Testing six moments of two qubits

X, Y, Z are Pauli matrices. Does any state have these means?
  (a) ⟨Z₂⟩ = 0.2, ⟨X₁X₂⟩ = 0.8, ⟨X₁Z₂⟩ = 0.6, ⟨Y₁Y₂⟩ = 1, ⟨Z₁X₂⟩ = 0.6, ⟨Z₁Z₂⟩ = −0.8
  (b) ⟨Z₂⟩ = 0, ⟨X₁X₂⟩ = 1, ⟨X₁Z₂⟩ = 0, ⟨Y₁Y₂⟩ = 0.8, ⟨Z₁X₂⟩ = 0.2, ⟨Z₁Z₂⟩ = −0.8
  (c) ⟨Z₂⟩ = 0.2, ⟨X₁X₂⟩ = −1, ⟨X₁Z₂⟩ = 0, ⟨Y₁Y₂⟩ = 0.6, ⟨Z₁X₂⟩ = −0.1, ⟨Z₁Z₂⟩ = 0.6
  (d) ⟨Z₂⟩ = 0.6, ⟨X₁X₂⟩ = 0, ⟨X₁Z₂⟩ = −1, ⟨Y₁Y₂⟩ = −0.8, ⟨Z₁X₂⟩ = 0.8, ⟨Z₁Z₂⟩ = 0

(a) For A = x₁·Z₁ + x₂·X₁X₂ + x₃·Z₂ + x₄·iY₁Z₂ + x₅·iX₁Y₂ with real x, every state has ⟨A†A⟩ = xᵀMx ≥ 0. Here Mᵢⱼ is the real part of ⟨Oᵢ†Oⱼ⟩, for the operators O in A:
  M₁₁ = 1; M₁₂ = 0; M₁₃ = ⟨Z₁Z₂⟩; M₁₄ = ⟨X₁Z₂⟩; M₁₅ = −⟨Y₁Y₂⟩
  M₂₂ = 1; M₂₃ = 0; M₂₄ = 0; M₂₅ = −⟨Z₂⟩
  M₃₃ = 1; M₃₄ = 0; M₃₅ = ⟨X₁X₂⟩
  M₄₄ = 1; M₄₅ = −⟨Z₁X₂⟩
  M₅₅ = 1
With the given numbers, M = [[1, 0, −0.8, 0.6, −1], [0, 1, 0, 0, −0.2], [−0.8, 0, 1, 0, 0.8], [0.6, 0, 0, 1, −0.6], [−1, −0.2, 0.8, −0.6, 1]]. No principal 2 × 2 minor is negative. Completing squares,
  5xᵀMx = (1/5)(5x₂ − x₅)² + (1/5)(−4x₁ + 5x₃ + 4x₅)² + (1/5)(3x₁ + 5x₄ − 3x₅)² − (1/5)x₅².

The squared forms are independent, so a negative coefficient makes xᵀMx negative for some x, and no state has these means. For example, A = 2Z₁ + X₁X₂ − Z₂ + iY₁Z₂ + 4iX₁Y₂ demands 23 − 4⟨Z₁Z₂⟩ + 4⟨X₁Z₂⟩ − 16⟨Y₁Y₂⟩ − 8⟨Z₂⟩ − 8⟨X₁X₂⟩ − 8⟨Z₁X₂⟩ ≥ 0, but 23 − 4·(−0.8) + 4·0.6 − 16 − 8·0.2 − 8·0.8 − 8·0.6 = −0.2.

(b) With the given numbers, M = [[1, 0, −0.8, 0, −0.8], [0, 1, 0, 0, 0], [−0.8, 0, 1, 0, 1], [0, 0, 0, 1, −0.2], [−0.8, 0, 1, −0.2, 1]]. Completing squares,
  5xᵀMx = 5x₂² + (1/5)(5x₄ − x₅)² + (1/5)(5x₁ − 4x₃ − 4x₅)² + (9/5)(x₃ + x₅)² − (1/5)x₅².

No state has these means: A = 3Z₂ − iY₁Z₂ − 3iX₁Y₂ demands 19 − 18⟨X₁X₂⟩ − 6⟨Z₁X₂⟩ ≥ 0, but 19 − 18 − 6·0.2 = −0.2.

(c) With the given numbers, M = [[1, 0, 0.6, 0, −0.6], [0, 1, 0, 0, −0.2], [0.6, 0, 1, 0, −1], [0, 0, 0, 1, 0.1], [−0.6, −0.2, −1, 0.1, 1]]. Completing squares,
  10xᵀMx = (2/5)(5x₂ − x₅)² + (1/10)(10x₄ + x₅)² + (2/5)(5x₁ + 3x₃ − 3x₅)² + (32/5)(x₃ − x₅)² − (1/2)x₅².

No state has these means: A = X₁X₂ + 3Z₂ + 3iX₁Y₂ demands 19 − 6⟨Z₂⟩ + 18⟨X₁X₂⟩ ≥ 0, but 19 − 6·0.2 + 18·(−1) = −0.2.

(d) With the given numbers, M = [[1, 0, 0, −1, 0.8], [0, 1, 0, 0, −0.6], [0, 0, 1, 0, 0], [−1, 0, 0, 1, −0.8], [0.8, −0.6, 0, −0.8, 1]]. Completing squares,
  5xᵀMx = 5x₃² + (1/5)(5x₂ − 3x₅)² + (1/5)(5x₁ − 5x₄ + 4x₅)².

No square has a negative coefficient, which proves nothing by itself. But the means are those of 2|↑↑⟩ + |↑↓⟩ − 2|↓↑⟩ + |↓↓⟩ (with Z = 1 on ↑), of squared norm 10.